Limits on short-range order in an alloy on the simple cubic lattice

The infinite simple cubic lattice consists of the integer points (x, y, z), with metric R² = x² + y² + z². A fraction θ of the sites hold solute atoms (n = 1), and the rest host atoms (n = 0). Each symmetry class of pairs has a mean P = ⟨nᵢnⱼ⟩ and a Warren–Cowley parameter α = (P − θ²)/(θ − θ²).

class | R² | example | pairs per site
1 | 1 | (0,0,0) to (1,0,0) | 3
2 | 2 | (0,0,0) to (1,1,0) | 6
3 | 3 | (0,0,0) to (1,1,1) | 4
5 | 5 | (0,0,0) to (2,1,0) | 12

Bound α₅ from both sides, over all arrangements with (θ, α₁, α₂, α₃) = (1/2, 0.8, 0.6, 0.4), (1/6, 0.4, 0.8, 0.25), (1/6, −0.15, −0.15, 0.15), (1/5, 0.5, 0.3, 0.3) or (1/4, −0.3, −0.3, 0.8).

An inequality that holds in every state of a small cluster can be averaged over all the cluster's symmetry images. That makes it a linear constraint on the moments (θ, P₁, P₂, P₃, P₅) in any configuration, periodic or not. Below, a, b, c, … are the values on a cluster's sites, in order, and brackets give the classes of their pairs. Coexisting domains of periodic structures attain any weighted mean of their moments.

For (1/2, 0.8, 0.6, 0.4), P = (1 + α)/4.
Trivially P₁ ≥ 0, so α₁ ≥ −1. Let I be solute atoms only where x + y + z ≡ 0 mod 2 (2-site cell, rock-salt order), with moments (1/2, 0, 1/2, 0, 0). Pure I attains it.
On the pair a (0,0,0), b (1,0,0) [in class 1], L₁ = ⟨b(1−a)⟩ = θ − P₁ ≥ 0.
P₁ = θ − L₁ ≤ 1/2, so α₁ ≤ 1. Let II be the pure host, with moments (0, 0, 0, 0, 0). Let III be the pure solute, with moments (1, 1, 1, 1, 1). The mixture (1/2) II + (1/2) III attains it.

Now fix α₁ = 0.8, so that P₁ = 9/20.
On the right triangle a (0,0,0), b (1,0,0), c (0,1,0) [ab, ac in class 1; bc in 2], the integer N = b+c−a has ⟨N⟩ = θ and ⟨N²⟩ = 3θ − 4P₁ + 2P₂, so N(N−1) ≥ 0 gives L₂ = θ − 2P₁ + P₂ ≥ 0.
P₂ = 2P₁ + L₂ − θ ≥ 2/5, so α₂ ≥ 3/5. Let IV be solute atoms only where z ≡ 0 mod 2 (2-site cell, space group P4/mmm), with moments (1/2, 1/3, 1/6, 0, 1/3). The mixture (7/20) II + (3/10) IV + (7/20) III attains it.
On (0,0,0), (1,1,0) [in class 2], L₃ = ⟨a(1−b)⟩ = θ − P₂ ≥ 0.
P₂ = θ − L₃ ≤ 1/2, so α₂ ≤ 1. The mixture (9/20) II + (1/10) I + (9/20) III attains it.

Now fix α₂ = 0.6, so that P₁ = 9/20 and P₂ = 2/5.
On (0,0,0), (1,1,0), (0,0,1) [ac in 1; ab in 2; bc in 3], (b+c−a)(b+c−a−1) ≥ 0 gives L₄ = θ − P₁ − P₂ + P₃ ≥ 0.
P₃ = P₁ + P₂ + L₄ − θ ≥ 7/20, so α₃ ≥ 2/5. The mixture (7/20) II + (3/10) IV + (7/20) III attains it.
On a (0,0,0), b (1,0,0), c (0,1,0), d (1,1,0), e (0,0,1) [ab, ac, ae, bd, cd in 1; ad, bc, be, ce in 2; de in 3], N = b+c+e−a−d has ⟨N⟩ = θ and ⟨N²⟩ = 5θ − 10P₁ + 8P₂ − 2P₃, so N(N−1) ≥ 0 gives L₅ = 2θ − 5P₁ + 4P₂ − P₃ ≥ 0.
P₃ = 2θ − 5P₁ + 4P₂ − L₅ ≤ 7/20, so α₃ ≤ 2/5. The mixture (7/20) II + (3/10) IV + (7/20) III attains it.

Now fix α₃ = 0.4, so that P₁ = 9/20, P₂ = 2/5 and P₃ = 7/20.
On (0,0,0), (1,0,0), (2,1,0) [ab in 1; bc in 2; ac in 5], (a−b+c)(a−b+c−1) ≥ 0 gives L₆ = θ − P₁ − P₂ + P₅ ≥ 0.
P₅ = P₁ + P₂ + L₆ − θ ≥ 7/20, so α₅ ≥ 2/5. Let V be solute atoms only where z ≡ 0, 1 mod 4 (4-site cell, space group P4/mmm), with moments (1/2, 5/12, 1/3, 1/4, 1/4). The mixture (1/5) II + (3/5) V + (1/5) III attains it.
On (0,0,0), (2,1,0), (1,0,1) [ac in 2; bc in 3; ab in 5], (b+c−a)(b+c−a−1) ≥ 0 gives L₇ = θ − P₂ + P₃ − P₅ ≥ 0.
P₅ = θ − P₂ + P₃ − L₇ ≤ 9/20, so α₅ ≤ 4/5. The mixture (7/20) II + (3/10) IV + (7/20) III attains it. These bounds on α₅ span 20% of a lone pair's range, −1 to 1. They rule out α₅ = 0.

For (1/6, 0.4, 0.8, 0.25), P = (1 + 5α)/36, so P₁ = 1/12, P₂ = 5/36 and P₃ = 1/16.
P₅ = P₁ + P₂ + L₆ − θ ≥ 1/18, so α₅ ≥ 1/5. Let VI be solute atoms only where y − z ≡ 0, 1, 2 mod 6 (6-site cell, space group Pmmm), with moments (1/2, 7/18, 1/3, 1/3, 2/9). The mixture (131/192) II + (13/96) I + (1/16) VI + (5/48) V + (1/64) III attains it.
On a (0,0,0), b (1,0,0), c (1,1,0), d (2,1,0), e (1,0,1), f (2,0,1), g (0,1,1) [ab, bc, be, cd, ef in 1; ac, ae, ag, bd, bf, ce, cg, df, eg in 2; bg, cf, de in 3; ad, af, dg, fg in 5], N = c+d+e+f−a−b−g has ⟨N⟩ = θ and ⟨N²⟩ = 7θ + 2P₁ − 6P₂ + 6P₃ − 8P₅, so N(N−1) ≥ 0 gives L₈ = 3θ + P₁ − 3P₂ + 3P₃ − 4P₅ ≥ 0.
P₅ = (3θ + P₁ − 3P₂ + 3P₃ − L₈)/4 ≤ 17/192, so α₅ ≤ 7/16. Let VII be solute atoms only where 2x + 3y − 2z ≡ 0, 1, 2 mod 6 (6-site cell, space group Cmmm), with moments (1/2, 1/9, 1/3, 1/6, 5/18). The mixture (139/192) II + (23/192) I + (1/32) VII + (13/192) IV + (11/192) III attains it. These bounds on α₅ span 20% of a lone pair's range, −1/5 to 1. They rule out α₅ = 0.

For (1/6, −0.15, −0.15, 0.15), P = (1 + 5α)/36, so P₁ = 1/144, P₂ = 1/144 and P₃ = 7/144.
On a (0,0,0), b (1,0,0), c (2,0,0), d (0,1,0), e (1,1,0), f (2,1,0), g (0,2,0), k (1,2,0), l (2,2,0), m (0,0,1), o (1,0,1), p (2,0,1), r (0,1,1), s (1,1,1), t (2,1,1), u (0,2,1), v (1,2,1), w (2,2,1), add these lines, whose means follow the arrows:
  −2(a + c + g + l + m + p + u + w) − 4(b + d + f + k + o + r + t + v) − 8(e + s) → −64θ
  8es + 4(be + de + ef + ek + os + rs + st + sv) + ab + ad + bc + cf + dg + fl + gk + kl + mo + mr + op + pt + ru + tw + uv + vw → 56P₁
  4(bs + ds + eo + er + et + ev + fs + ks) + 2(ae + ao + ar + bd + bf + bm + bp + ce + co + ct + dk + dm + du + eg + el + fk + fp + fw + gr + gv + ku + kw + lt + lv + ms + or + ot + ps + rv + su + sw + tv) → 96P₂
  2(as + br + bt + cs + do + dv + em + ep + eu + ew + fo + fv + gs + kr + kt + ls) → 32P₃
  4(bv + dt + fr + ko) + 2(af + ak + bg + bl + cd + ck + dl + fg + mt + mv + ou + ow + pr + pv + rw + tu) + ap + au + cm + cw + gm + gw + lp + lu → 56P₅
Over 2¹⁸ states the least sum is −8, so L₉ = 1 − 8θ + 7P₁ + 12P₂ + 4P₃ + 7P₅ ≥ 0.
P₅ = (8θ + L₉ − 1 − 7P₁ − 12P₂ − 4P₃)/7 ≥ 1/1008, so α₅ ≥ −27/140. Let VIII be solute atoms only at (0,0,0), with periods (2,0,0), (0,2,0), (0,0,2) (8-site cell, space group Pm-3m), with moments (1/8, 0, 0, 0, 0). Let IX be solute atoms only where 2y − z ≡ 0 mod 5 (5-site cell, space group P4/m), with moments (1/5, 1/15, 0, 0, 1/30). Let X be solute atoms only at (0,0,0), (2,0,0), (1,1,1), (1,2,1), (1,1,2), (1,2,2), with periods (3,0,0), (0,3,0), (0,0,3) (27-site cell, space group P4/mmm), with moments (2/9, 5/81, 1/81, 2/27, 1/81). Let XI be solute atoms only at (0,0,0), with periods (1,1,1), (1,−1,1), (−1,1,1) (4-site cell, space group Im-3m), with moments (1/4, 0, 0, 1/4, 0). Let XII be solute atoms only at (0,0,0), with periods (1,0,1), (1,0,−1), (0,2,0) (4-site cell, space group P4/mmm), with moments (1/4, 0, 1/12, 0, 0). The mixture (17/27) VIII + (65/864) IX + (1/32) X + (5/27) XI + (17/216) XII only reaches −43/240.
On a (0,0,0), b (2,0,0), c (0,1,0), d (1,1,0), e (2,1,0), f (1,2,0), g (0,0,1), k (1,0,1), l (2,0,1), m (0,1,1), o (2,1,1), p (1,2,1), r (1,0,2), s (1,1,2), add:
  4(f + r) + 2(c + e + g + l) → 16θ
  2(cd + de + gk + kl) + ac + ag + be + bl + cm + df + eo + gm + kr + lo → 18P₁
  4(am + bo + dp + ks) + 2(ad + ak + bd + bk + cf + dm + do + ef + gr + km + ko + lr + mp + ms + op + os + ps) + cg + el → 52P₂
  −2(ck + dg + dl + ek + fm + fo + mr + or) → −16P₃
  −2(ae + af + al + ar + bc + bf + bg + br + co + cs + em + es + go + gp + lm + lp) − 3(fs + pr) − 4(dr + fk) → −46P₅
  2(ap + as + bp + bs) − (cr + er + fg + fl) − 2(cl + eg) → 0, in a further class 6, with R² = 6
Over 2¹⁴ states the least sum is 0, so L₁₀ = 8θ + 9P₁ + 26P₂ − 8P₃ − 23P₅ ≥ 0.
P₅ = (8θ + 9P₁ + 26P₂ − 8P₃ − L₁₀)/23 ≤ 19/368, so α₅ ≤ 79/460. Let XIII be solute atoms only at (0,0,0), with periods (2,0,0), (1,2,0), (1,0,2) (8-site cell, space group I4/mmm), with moments (1/8, 0, 0, 0, 1/24). Let XIV be solute atoms only at (0,0,0), (2,1,0), (1,2,0), (1,0,1), (3,1,1), (0,2,1), (1,1,2), (0,1,3), with periods (2,2,2), (2,−2,2), (−2,2,2) (32-site cell, space group Ia-3d), with moments (1/4, 0, 1/16, 1/16, 1/8). Let XV be solute atoms only at (0,0,0), with periods (1,0,0), (0,2,0), (0,0,2) (4-site cell, space group P4/mmm), with moments (1/4, 1/12, 0, 0, 1/12). Let XVI be solute atoms only where 2x + 4y − z ≡ 0, 1, 2 mod 8 (8-site cell, space group C2/m), with moments (3/8, 1/8, 1/12, 1/8, 17/96). The mixture (25/36) XIII + (35/216) XI + (2/27) XIV + (1/24) XV + (1/36) XVI only reaches 13/96. These bounds on α₅ span 30% of a lone pair's range, −1/5 to 1.

For (1/5, 0.5, 0.3, 0.3), P = (1 + 4α)/25, so P₁ = 3/25, P₂ = 11/125 and P₃ = 11/125.
On the sites of L₉, add:
  8(e + s) + b + d + f + k + o + r + t + v → 24θ
  −(ab + ad + bc + cf + dg + fl + gk + kl + mo + mr + op + pt + ru + tw + uv + vw) − 2(be + bo + de + dr + ef + ek + ft + kv + os + rs + st + sv) → −40P₁
  ao + ar + bm + bp + co + ct + dm + du + fp + fw + gr + gv + ku + kw + lt + lv − 2(ae + ce + eg + el + ms + ps + su + sw) → 0, in class 2
  −2(as + cs + em + ep + eu + ew + gs + ls) → −16P₃
  2(af + ak + bg + bl + bv + cd + ck + dl + dt + fg + fr + ko + mt + mv + ou + ow + pr + pv + rw + tu) + ap + au + cm + cw + gm + gw + lp + lu → 48P₅
  ac + ag + cl + gl + mp + mu + pw + uw − 2(bk + df + ov + rt) → 0, in a further class 4, with R² = 4
Over 2¹⁸ states the least sum is 0, so L₁₁ = 3θ − 5P₁ − 2P₃ + 6P₅ ≥ 0.
P₅ = (5P₁ + 2P₃ + L₁₁ − 3θ)/6 ≥ 11/375, so α₅ ≥ −1/15. Let XVII be solute atoms only at (0,0,0), (3,0,0), (0,3,0), (1,1,1), (2,1,1), (1,2,1), (1,1,2), (0,0,3), with periods (2,2,2), (2,−2,2), (−2,2,2) (32-site cell, space group Im-3m), with moments (1/4, 1/8, 1/16, 1/16, 0). Let XVIII be solute atoms only where y − z ≡ 0, 1 mod 5 (5-site cell, space group Cmmm), with moments (2/5, 4/15, 1/5, 1/5, 1/10). The mixture (53/125) II + (2/125) XI + (24/125) XVII + (9/25) XVIII + (1/125) I only reaches −1/40.
On a (0,0,−1), b (0,−1,0), c (−1,0,0), d (0,0,0), e (1,1,0), f (1,0,1), g (0,1,1) [ad, bd, cd in 1; ab, ac, bc, de, df, dg, ef, eg, fg in 2; ae, bf, cg in 3; af, ag, be, bg, ce, cf in 5], N = d+e+f+g−a−b−c has ⟨N⟩ = θ and ⟨N²⟩ = 7θ − 6P₁ + 18P₂ − 6P₃ − 12P₅, so N(N−1) ≥ 0 gives L₁₂ = θ − P₁ + 3P₂ − P₃ − 2P₅ ≥ 0.
P₅ = (θ − P₁ + 3P₂ − P₃ − L₁₂)/2 ≤ 16/125, so α₅ ≤ 11/20. Let XIX be solute atoms only where 6x + 3y + 2z ≡ 0, 1, 2, 3, 5, 7 mod 12 (12-site cell, space group Fmm2), with moments (1/2, 2/9, 7/36, 1/4, 7/24). The mixture (74/125) II + (12/125) XI + (12/125) XIX + (22/125) IV + (1/25) III only reaches 13/24. These bounds on α₅ span 49% of a lone pair's range, −1/4 to 1.

For (1/4, −0.3, −0.3, 0.8), P = (1 + 3α)/16, so P₁ = 1/160, P₂ = 1/160 and P₃ = 17/80.
On the sites of L₁₂, N = a+b+c+d+e+f+g has ⟨N⟩ = 7θ and ⟨N²⟩ = 7θ + 6P₁ + 18P₂ + 6P₃ + 12P₅, so (N−1)(N−2) ≥ 0 gives L₁₃ = 1 − 7θ + 3P₁ + 9P₂ + 3P₃ + 6P₅ ≥ 0.
P₅ = (7θ + L₁₃ − 1 − 3P₁ − 9P₂ − 3P₃)/6 ≥ 1/160, so α₅ ≥ −3/10. The mixture (17/20) XI + (3/40) XII + (3/40) XV attains it.
On a cluster of 18 sites, optimized weights (not listed), checked on all 2¹⁸ states, give L₁₄ = 22θ + 7P₁ + 56P₂ − 22P₃ − 58P₅ ≥ 0.
P₅ = (22θ + 7P₁ + 56P₂ − 22P₃ − L₁₄)/58 ≤ 39/1856, so α₅ ≤ −77/348. The mixture (33/40) XI + (1/10) XIV + (3/40) XV only reaches −7/30. These bounds on α₅ span 5.9% of a lone pair's range, −1/3 to 1. They rule out α₅ = 0.

The searches whose results were kept took 4 s.